Torsional levels of 1,1'-bipyrrole

Let φ be the C–N–N–C dihedral angle of 1,1'-bipyrrole (SMILES c1ccn(-n2cccc2)c1). In cm⁻¹, on 2π-periodic functions,

H = −F d²/dφ² + V, F = 0.605, V = 786 + 999 cos 2φ + 261 cos 4φ + 64 cos 6φ + 16 cos 8φ.

V was fitted to MP2/def2-TZVP energies along a relaxed scan (rms error 5 cm⁻¹), and F to the inverse reduced moment of inertia; the rounded numbers define H. Let E₀ < E₁ < … be the levels whose states are even in φ and have period π. Bound the ground level E₀ and the spacings above it, and find what they prove about the shape of 1,1'-bipyrrole. All claims are about this model, not about experiment.

Bounds, including derived ones, the tabulated min U and any figure marked "at least" or "at most", are rounded outwards (lower ones down, upper ones up). Percentages come from the printed numbers.

Between 0° and 90°, V peaks at 0° (2126.0). The well at 90° has V = 0.000 and V″ = 1100.00, so its harmonic quantum is √(2·0.605·1100.00) = 36.483 and its harmonic ground level 18.242.

For any S(φ), Barta's inequality with exp S gives E₀ ≥ min U, where U = V − 0.605(S″ + S′²). A cosine series S makes U a polynomial in cos 2φ, whose minimum is checked by Sturm's theorem.

S = −7.7 cos 2φ gives U ≈ 714.259 + 980.366 cos 2φ + 332.741 cos 4φ + 64.000 cos 6φ + 16.000 cos 8φ, with the minimum 18.193 at 83°.

S = −13.9649 cos 2φ − 1.516 cos 4φ gives a U with the minima 19.1130 at 62° and 19.0938 at 84°.

S = −12.41705 cos 2φ − 0.84828 cos 4φ + 0.124411 cos 6φ gives a U with the minima 19.12673 at 74° and 19.12673 at 85°.

cosines in S | best min U found | distance to the upper bound 19.130065, relative to the zero-point energy 19.1 | time
1 | 18.19 | 4.9% | 70 ms
2 | 19.093 | 0.19% | 200 ms
3 | 19.1267 | 0.018% | 200 ms
4 | 19.12992 | 0.00076% | 300 ms

Excited levels need another argument. Keep cos mφ for even m ≤ M. Within the omitted waves H ≥ 0.605m², and only the first 4 of them couple back, so a finite matrix bounds every level from below. That floor passes E₁ only from m ≈ √(100.6/0.605) = 12.9. The upper ends are Ritz values, and the results after this table use M = 40.

M | E₀ | E₁ | time
8 | [−214, 24] | [27, 201] | 5 ms
16 | [−84, 20] | [19, 103] | 8 ms
24 | [19.130054, 19.130067] | [100.63301, 100.63315] | 9 ms
32 | [19.130064, 19.130065] | [100.633100, 100.633102] | 10 ms
40 | [19.130064, 19.130065] | [100.633100, 100.633101] | 10 ms

In this table Barta's bound with 4 cosines is passed at M = 24. The lowest harmonic level, 18.242, is too low by at least 0.88.

With E₁ in [100.633100, 100.633101], the spacing E₁ − E₀ is 81.503 to 81.504. The same truncation works in the other sectors, where the bounds are subtracted before rounding. Among sin mφ with even m, the lowest level is 39.633 to 39.634 above E₀. Among cos mφ with odd m, the lowest level is 39.633 to 39.634 above E₀. Among sin mφ with odd m, the lowest level is at most 9×10⁻¹⁰ above E₀. E₀ is about 2106.9 below the lowest peak, at 0°.

Gaps and ratios use the printed bounds unless stated. Intermediate decimals and uncertified values are each rounded from full precision, but the harmonic levels use the printed ones.